Which occupied and virtual blocks of T1 and T2 matter: 6 electrons in 6 orbitals of formic anhydride with its C2–O3 and O3–C4 bonds stretched to 2.20 Å

Formic anhydride (C₂H₂O₃, SMILES O=COC=O, with its heavy atoms numbered from the left), with its C2–O3 and O3–C4 bonds stretched from 1.36 to 2.20 Å. It lies in the yz plane. Bond lengths in Å: O1–C2, C4–O5 1.18. We keep 6 electrons in 6 localized RHF/6-31G orbitals, and freeze the other 32. Filled in the mean field: 1 = πx(C4–O5), 2 = p(O5), 3 = σ(C2–O3–C4). Empty: 4 = σ*(O1–C2–O3), 5 = σ*(O3–C4–O5), 6 = πx*(C4–O5).

H = Σ h_pq E_pq + ½ Σ (pq|rs)(E_pq E_rs − δ_qr E_ps), where E_pq = a_p†a_q + b_p†b_q, and a and b annihilate up and down electrons. Our bounds are for this finite model, defined by these rounded integrals, with h_pq = h_qp, (pq|rs) = (qp|rs) = (rs|pq) and all others zero. Repulsion integrals under 6 were replaced by their mean field. All energies are in millihartree.
h11 = −2777, h22 = −2841, h33 = −1714, h44 = −1145, h55 = −1993, h66 = −2235, h16 = 291, h23 = −152, h24 = 56, h25 = 221, h34 = −144, h35 = −231, h45 = −55
(11|11) = 596, (11|22) = 577, (11|33) = 223, (11|44) = 152, (11|55) = 388, (11|66) = 529, (22|22) = 691, (22|33) = 219, (22|44) = 158, (22|55) = 393, (22|66) = 488, (33|33) = 424, (33|44) = 383, (33|55) = 383, (33|66) = 262, (44|44) = 507, (44|55) = 265, (44|66) = 165, (55|55) = 507, (55|66) = 436, (66|66) = 560
(12|12) = 27, (15|15) = 11, (16|16) = 162, (23|23) = 12, (25|25) = 85, (26|26) = 14, (34|34) = 103, (35|35) = 103, (36|36) = 7, (45|45) = 13, (56|56) = 22
(11|16) = −104, (11|23) = 29, (11|24) = −17, (11|25) = −82, (11|34) = 22, (11|35) = 80, (11|45) = 12, (22|16) = −141, (22|23) = 23, (22|24) = −22, (22|25) = −136, (22|34) = 20, (22|35) = 69, (22|45) = 13, (33|16) = 41, (33|23) = −13, (33|25) = 56, (33|34) = 60, (33|35) = −60, (33|45) = −30, (44|16) = 13, (44|23) = −28, (44|24) = 12, (44|25) = 33, (44|34) = −32, (44|35) = −81, (44|45) = −15, (55|16) = 40, (55|23) = 22, (55|24) = −11, (55|25) = 39, (55|34) = 81, (55|35) = 32, (55|45) = −15, (66|16) = 8, (66|23) = 39, (66|24) = −12, (66|25) = −19, (66|34) = 32, (66|35) = 100, (66|45) = 9
(12|26) = −14, (12|56) = 13, (13|56) = 7, (15|26) = 10, (15|36) = 6, (15|56) = 8, (16|23) = 14, (16|24) = 8, (16|25) = 92, (16|34) = 9, (16|35) = 23, (23|25) = 6, (23|35) = 33, (23|45) = 6, (24|25) = 7, (24|34) = −12, (25|34) = 17, (25|45) = −8, (34|35) = −33, (34|45) = −26, (35|45) = 26, (36|56) = 11

We want the energy E of the lowest singlet to within 1, using only some blocks of the three-index conditions. A block takes each factor from one class of the mean field's orbitals: occupied (o), {1,2,3}; virtual (v), {4,5,6}. The variational 2-RDM (two-electron reduced density matrix) lower bound, or bootstrap, is a semidefinite program. Its unknowns are the one- and two-body moments (expectation values), and it minimizes ⟨H⟩ under conditions that the true state meets. The moments that it finds, the minimizer, need not be those of any state. They can be taken real, and averaged over spin rotations and the changes of orbitals' signs that leave H unchanged. We start with the sum rules ⟨N⟩ = 6, ⟨E_pq N⟩ = 6⟨E_pq⟩ and ⟨S²⟩ = 0, and with ⟨O†O⟩ ≥ 0 for every O that removes two electrons (the P condition), adds two (Q) or moves one (G). At each step we try further conditions, shortlist them, and from that list keep the cheapest that meets the target, or else the cheapest that gains at least half as much as the best. A new block can be a matrix of its own, or share one with other blocks, which adds the entries between them. If it joins the last matrix that we kept, we count only the rise in cost.

For orbital 1, say, α1 = a1†a1, β1 = b1†b1, α1′ = 1 − α1, n1 = E11, m1 = 2 − n1, and d1 projects on double occupation. A configuration lists the number of electrons in each orbital. The upper bound comes from a trial state, here the lowest singlet eigenvector, at −9048.46. Its main configurations, with their weights rounded down, are 222000 89.5%, 022002 2.3%, 220200 2.0%, 112011 1.8%, 220020 1.2%, 220110 0.51%. Numbers are computed in floating point unless they are called proved. Proved bounds are rounded outwards. Unproved energies and gains can be off by 1 in their last digit, as we round them so that they add up. Working uses the printed numbers, an expectation value given without working uses the unrounded moments, and a 0 may be a small number rounded.

Step 1. P, Q and G give −9057.93, which leaves a gap of 9.47. We show a few of the moments, rounded, in units of 10⁻⁴. We mostly pick ones that differ a lot from the trial state's, or that a test below depends on.
moment | meaning | trial state | minimizer
m1m3 | holes in πx(C4–O5) times holes in σ(C2–O3–C4) | 82 | 1043
m3n4 | holes in σ(C2–O3–C4) times electrons in σ*(O1–C2–O3) | 1082 | 1417
m3n5 | holes in σ(C2–O3–C4) times electrons in σ*(O3–C4–O5) | 698 | 1163
m3n6 | holes in σ(C2–O3–C4) times electrons in πx*(C4–O5) | 83 | 1130
n4n5 | electrons in σ*(O1–C2–O3) times electrons in σ*(O3–C4–O5) | 103 | 493
E54² | a pair from σ*(O1–C2–O3) to σ*(O3–C4–O5) | 356 | 433
E61E52 | electrons from πx(C4–O5) to πx*(C4–O5) and from p(O5) to σ*(O3–C4–O5) | −2623 | −2956
Against the trial state, the minimizer changes the terms of H that move no electrons by +13.8. Among the others, it saves most on moving two electrons from πx(C4–O5) and p(O5) to σ*(O3–C4–O5) and πx*(C4–O5) (−6.3), then a pair from σ(C2–O3–C4) to σ*(O3–C4–O5) (−5.2), then a pair from p(O5) to σ*(O3–C4–O5) (−3.8).
With K = n4 + n5 + n6 electrons excited, ⟨K(K − 1)⟩/⟨K⟩ would be 1 for double excitations alone. It is 1.08 in the trial state and 2.30 in the minimizer, whose excitations come in larger bunches.

To find the numbered tests, we scan thousands of simple three-index inequalities at the minimizer, and pick a few that it breaks, favouring short ones with a large estimated gain.

Erdahl's T2 condition is ⟨O†O + OO†⟩ ≥ 0 for any sum O of products of a creator followed by two annihilators. The three-body terms cancel.
(1) This tests the amplitude for moving a pair from σ*(O1–C2–O3) to σ*(O3–C4–O5) with the T2 operators u = b4†a2a5, v = b5†a2a4 and w = b2†a4a5, writing (u,v) for ⟨u†v + vu†⟩.
(u,u) = ⟨α2β4′α5 + α2′β4α5′⟩ = ⟨α5 + α2′β4 − α2′α5 − β4α5⟩ = 421 + 105 − 292 − 122 = 112
(v,v) = ⟨α2α4β5′ + α2′α4′β5⟩ = ⟨α4 − α2′α4 + α2′β5 − α4β5⟩ = 384 − 138 + 140 − 122 = 264
(w,w) = ⟨β2′α4α5 + β2α4′α5′⟩ = ⟨1 − β2′ − α4 − α5 + β2′α4 + β2′α5 + α4α5⟩ = 10000 − 315 − 384 − 421 + 105 + 140 + 125 = 9250
(u,v) = ⟨−a5†b5†b4a4⟩ = −216
(u,w) = ⟨−a4†b4†b2a2⟩ = −117
(v,w) = ⟨a5†b5†b2a2⟩ = −879
For O = 10u + 9v + w, (O,O) = 100(112) + 81(264) + 9250 + 180(−216) + 20(−117) + 18(−879) = −15208, which is impossible. The trial state gives 5183.

T1 is like T2, but for products of three annihilators.
(2) This tests the amplitude for moving a pair from σ*(O1–C2–O3) to σ*(O3–C4–O5) with the T1 operators u = a3a4b4, v = a3a5b5 and w = a2b2a3.
(u,u) = ⟨α3α4β4 + α3′α4′β4′⟩ = ⟨α3′ − α3′α4 − α3′β4 + α4β4⟩ = 522 − 364 − 345 + 283 = 96
(v,v) = ⟨α3α5β5 + α3′α5′β5′⟩ = ⟨α3′ − α3′α5 − α3′β5 + α5β5⟩ = 522 − 294 − 287 + 286 = 227
(w,w) = ⟨α2β2α3 + α2′β2′α3′⟩ = ⟨1 − α2′ − β2′ − α3′ + α2′β2′ + α2′α3′ + β2′α3′⟩ = 10000 − 315 − 315 − 522 + 117 + 160 + 161 = 9286
(u,v) = ⟨a5†b5†b4a4⟩ = 216
(u,w) = ⟨a4†b4†b2a2⟩ = 117
(v,w) = ⟨a5†b5†b2a2⟩ = −879
For O = 11u − 10v − w, (O,O) = 121(96) + 100(227) + 9286 − 220(216) − 22(117) + 20(−879) = −24072, which is impossible. The trial state gives 5209.

A condition's cost is its number of Lagrange multipliers: one for an equation or inequality, and r(r + 1)/2 for each spin block with r rows, which makes 2034 for P, Q and G. Its least eigenvalue is that of its matrix at the current minimizer, in the moments' units, with a row for each distinct product of operators. Its gain is the rise in the bound when we add it and solve again.
condition | cost | least eigenvalue | gain
T1 on ooo | 37 | 9135 | 0.00
T1 on oov | 423 | −54 | 0.36
T1 on ovv | 423 | −82 | 1.49
T1 on vvv | 37 | 9140 | 0.00
T2 on o†oo | 423 | 0.46 | 0.00
T2 on o†ov | 1863 | −74 | 0.42
T2 on o†vv | 423 | 9109 | 0.00
T2 on v†oo | 423 | 9090 | 0.00
T2 on v†ov | 1863 | −89 | 1.26
T2 on v†vv | 423 | −62 | 0.26
We keep T1 on ovv, and the gap falls to 7.98.

Step 2.
moment | meaning | trial state | minimizer
m1m3 | holes in πx(C4–O5) times holes in σ(C2–O3–C4) | 82 | 728
m2m3 | holes in p(O5) times holes in σ(C2–O3–C4) | 74 | 614
m3n4 | holes in σ(C2–O3–C4) times electrons in σ*(O1–C2–O3) | 1082 | 1341
m3n6 | holes in σ(C2–O3–C4) times electrons in πx*(C4–O5) | 83 | 848
E52² | a pair from p(O5) to σ*(O3–C4–O5) | −1308 | −1848
⟨K(K − 1)⟩/⟨K⟩ is 2.02, against 1.08 in the trial state.

(3) This tests the amplitude for moving a pair from σ(C2–O3–C4) to σ*(O3–C4–O5) with the T2 operators u = b3†a2a5, v = b3†a2a3 and w = b5†a2a3.
(u,u) = ⟨α2β3′α5 + α2′β3α5′⟩ = ⟨α2′ − α2′β3′ − α2′α5 + β3′α5⟩ = 145
(v,v) = ⟨α2α3β3′ + α2′α3′β3⟩ = ⟨β3′ + α2′α3′ − α2′β3′ − α3′β3′⟩ = 51
(w,w) = ⟨α2α3β5′ + α2′α3′β5⟩ = ⟨1 − α2′ − α3′ − β5 + α2′α3′ + α2′β5 + α3′β5⟩ = 9316
(u,v) = ⟨−a5†a3α2′ + a5†a3β3′⟩ = −75
(u,w) = ⟨−a5†b5†b3a3⟩ = 1264
(v,w) = ⟨−b5†b3 + b5†b3α2′ + b5†b3α3′⟩ = 46
For O = 7u + 5v − w, (O,O) = 49(145) + 25(51) + 9316 + 70(−75) − 14(1264) − 10(46) = −5710, which is impossible. The trial state gives 1110.

(4) This tests the amplitude for moving a pair from σ(C2–O3–C4) to σ*(O3–C4–O5) with the T1 operators u = a3b3a4, v = b3a4a5 and w = a4a5b5.
(u,u) = ⟨α3β3α4 + α3′β3′α4′⟩ = ⟨α4 + α3′β3′ − α3′α4 − β3′α4⟩ = 165
(v,v) = ⟨β3α4α5 + β3′α4′α5′⟩ = ⟨β3′ − β3′α4 − β3′α5 + α4α5⟩ = 30
(w,w) = ⟨α4α5β5 + α4′α5′β5′⟩ = ⟨1 − α4 − α5 − β5 + α4α5 + α4β5 + α5β5⟩ = 9280
(u,v) = ⟨−a5†a3β3′ + a5†a3α4⟩ = 73
(u,w) = ⟨a5†b5†b3a3⟩ = −1264
(v,w) = ⟨−b5†b3 + b5†b3α4 + b5†b3α5⟩ = 57
For O = 7u − 6v + w, (O,O) = 49(165) + 36(30) + 9280 − 84(73) + 14(−1264) − 12(57) = −6067, which is impossible. The trial state gives 767.

From here on we list a block on its own only if its least eigenvalue is negative, and among the six lowest for single blocks. We try only a few shared matrices: up to five that add a block to the last matrix that we kept and, from step 3, up to two that pair new blocks of the other type, T1 or T2. Where there are more to choose from, we compare their least eigenvalues, and favour low ones. We solve with 12 conditions, and list 6.
condition | cost | least eigenvalue | gain
T1 on oov | 423 | −24 | 0.06
T2 on o†ov | 1863 | −24 | 0.13
T2 on v†ov | 1863 | −26 | 0.28
T1 on ovv and ooo in one matrix | 262 | −63 | 1.37
T1 on ovv and oov in one matrix | 1233 | −115 | 1.76
T1 on ovv and vvv in one matrix | 262 | −24 | 0.27
We keep T1 on ovv and ooo in one matrix, and the gap falls to 6.61.

Step 3.
moment | meaning | trial state | minimizer
d5 | σ*(O3–C4–O5) doubly occupied | 191 | 270
m1m3 | holes in πx(C4–O5) times holes in σ(C2–O3–C4) | 82 | 698
m3n4 | holes in σ(C2–O3–C4) times electrons in σ*(O1–C2–O3) | 1082 | 1374
m3n6 | holes in σ(C2–O3–C4) times electrons in πx*(C4–O5) | 83 | 763
E61E52 | electrons from πx(C4–O5) to πx*(C4–O5) and from p(O5) to σ*(O3–C4–O5) | −2623 | −2880
⟨K(K − 1)⟩/⟨K⟩ is 1.87, against 1.08 in the trial state.

(5) This tests the amplitude for moving a pair from σ(C2–O3–C4) to σ*(O3–C4–O5) with the T2 operators u = b5†a2a5, v = b3†a2a5 and w = b5†a2a3.
(u,u) = ⟨α2α5β5′ + α2′α5′β5⟩ = ⟨α5 − α2′α5 + α2′β5 − α5β5⟩ = 13
(v,v) = ⟨α2β3′α5 + α2′β3α5′⟩ = ⟨α2′ − α2′β3′ − α2′α5 + β3′α5⟩ = 165
(w,w) = ⟨α2α3β5′ + α2′α3′β5⟩ = ⟨1 − α2′ − α3′ − β5 + α2′α3′ + α2′β5 + α3′β5⟩ = 9228
(u,v) = ⟨b5†b3α2′ − b5†b3α5⟩ = 45
(u,w) = ⟨a5†a3 − a5†a3α2′ − a5†a3β5⟩ = −124
(v,w) = ⟨−a5†b5†b3a3⟩ = 1180
For O = 8u − 7v + w, (O,O) = 64(13) + 49(165) + 9228 − 112(45) + 16(−124) − 14(1180) = −5399, which is impossible. The trial state gives 4259.

(6) This tests the amplitude for moving a pair from σ(C2–O3–C4) to σ*(O3–C4–O5) with the T1 operators u = a3a4b5, v = a3b3a4 and w = a4a5b5.
(u,u) = ⟨α3α4β5 + α3′α4′β5′⟩ = ⟨α3′ − α3′α4 − α3′β5 + α4β5⟩ = 550 − 358 − 272 + 91 = 11
(v,v) = ⟨α3β3α4 + α3′β3′α4′⟩ = ⟨α4 + α3′β3′ − α3′α4 − β3′α4⟩ = 380 + 474 − 358 − 328 = 168
(w,w) = ⟨α4α5β5 + α4′α5′β5′⟩ = ⟨1 − α4 − α5 − β5 + α4α5 + α4β5 + α5β5⟩ = 10000 − 380 − 432 − 432 + 83 + 91 + 270 = 9200
(u,v) = ⟨b5†b3α3′ − b5†b3α4⟩ = −53 − 0 = −53
(u,w) = ⟨a5†a3 − a5†a3α4 − a5†a3β5⟩ = −96 − 28 − (−7) = −117
(v,w) = ⟨a5†b5†b3a3⟩ = −1180
For O = 8u + 7v + w, (O,O) = 64(11) + 49(168) + 9200 + 112(−53) + 16(−117) + 14(−1180) = −6192, which is impossible. The trial state gives 3660.

We solve with 12 conditions, and list 7.
condition | cost | least eigenvalue | gain
T1 on oov | 423 | −21 | 0.05
T2 on o†ov | 1863 | −20 | 0.09
T2 on v†ov | 1863 | −17 | 0.08
T1 on ovv, ooo and oov in one matrix | 1458 | −104 | 2.30
T1 on ovv, ooo and vvv in one matrix | 327 | −17 | 0.28
T2 on o†ov and v†ov in one matrix | 7371 | −52 | 1.12
T2 on o†vv and v†ov in one matrix | 3987 | −51 | 0.25
We keep T1 on ovv, ooo and oov in one matrix, and the gap falls to 4.31.

Step 4.
moment | meaning | trial state | minimizer
m3n4 | holes in σ(C2–O3–C4) times electrons in σ*(O1–C2–O3) | 1082 | 1270
m3n6 | holes in σ(C2–O3–C4) times electrons in πx*(C4–O5) | 83 | 765
n4n6 | electrons in σ*(O1–C2–O3) times electrons in πx*(C4–O5) | 52 | 661
E54 | an electron from σ*(O1–C2–O3) to σ*(O3–C4–O5) | −231 | −180
E61E52 | electrons from πx(C4–O5) to πx*(C4–O5) and from p(O5) to σ*(O3–C4–O5) | −2623 | −2827
Against the trial state, the minimizer changes the terms of H that move no electrons by +9.1. Among the others, it saves most on moving two electrons from πx(C4–O5) and p(O5) to σ*(O3–C4–O5) and πx*(C4–O5) (−3.7), then a pair from σ(C2–O3–C4) to σ*(O1–C2–O3) (−1.9), then an electron from σ(C2–O3–C4) to σ*(O3–C4–O5) (−1.9).
⟨K(K − 1)⟩/⟨K⟩ is 1.79, against 1.08 in the trial state.

(7) This tests the amplitude for moving a pair from σ(C2–O3–C4) to σ*(O3–C4–O5) with the T1 operators u = a3b3a4, v = a3b3a5 and w = a4a5b5.
(u,u) = ⟨α3β3α4 + α3′β3′α4′⟩ = ⟨α4 + α3′β3′ − α3′α4 − β3′α4⟩ = 150
(v,v) = ⟨α3β3α5 + α3′β3′α5′⟩ = ⟨α5 + α3′β3′ − α3′α5 − β3′α5⟩ = 380
(w,w) = ⟨α4α5β5 + α4′α5′β5′⟩ = ⟨1 − α4 − α5 − β5 + α4α5 + α4β5 + α5β5⟩ = 9215
(u,v) = ⟨a5†a4 − a5†a4α3′ − a5†a4β3′⟩ = 148
(u,w) = ⟨a5†b5†b3a3⟩ = −1143
(v,w) = ⟨−a4†b5†b3a3⟩ = −451
For O = 9u − 2v + w, (O,O) = 81(150) + 4(380) + 9215 − 36(148) + 18(−1143) − 4(−451) = −1213, which is impossible. The trial state gives 512.

We solve with 10 conditions, and list 5.
condition | cost | least eigenvalue | gain
T2 on o†ov | 1863 | −3.9 | 0.01
T2 on v†ov | 1863 | −4.7 | 0.01
T1 on ovv, ooo, oov and vvv in one matrix | 552 | −59 | 1.65
T2 on o†vv and v†ov in one matrix | 3987 | −76 | 0.15
T2 on o†ov and v†oo in one matrix | 3987 | −36 | 0.25
We keep T1 on ovv, ooo, oov and vvv in one matrix, and the gap falls to 2.66.

In one more step we solve with 8 conditions, but the one that we would keep narrows the gap by only 3%. We stop without it.

T2′ extends T2 by letting each of its two squares add its own single annihilators, on any of the same orbitals, to O.
These four additions cost 2695, and fall short of the target. For comparison, P, Q and G would leave 2.66 with all of T1 at a cost of 2695, or 0.37 with all of T2′ at a cost of 30201.

For the conditions that we kept, the Lagrange multipliers write H as a constant plus terms with nonnegative expectation values (a sum-of-squares certificate, too long to print). Rounding them and the trial state, checking in exact arithmetic and rounding the result outwards proves −9051.12 ≤ E ≤ −9048.45.
Evaluating the certificate in the trial state shows where the remaining gap is, rounded so as to add up: 0.12 in P, 0.17 in Q, 1.60 in G and 0.77 in T1 on ovv, ooo, oov and vvv in one matrix.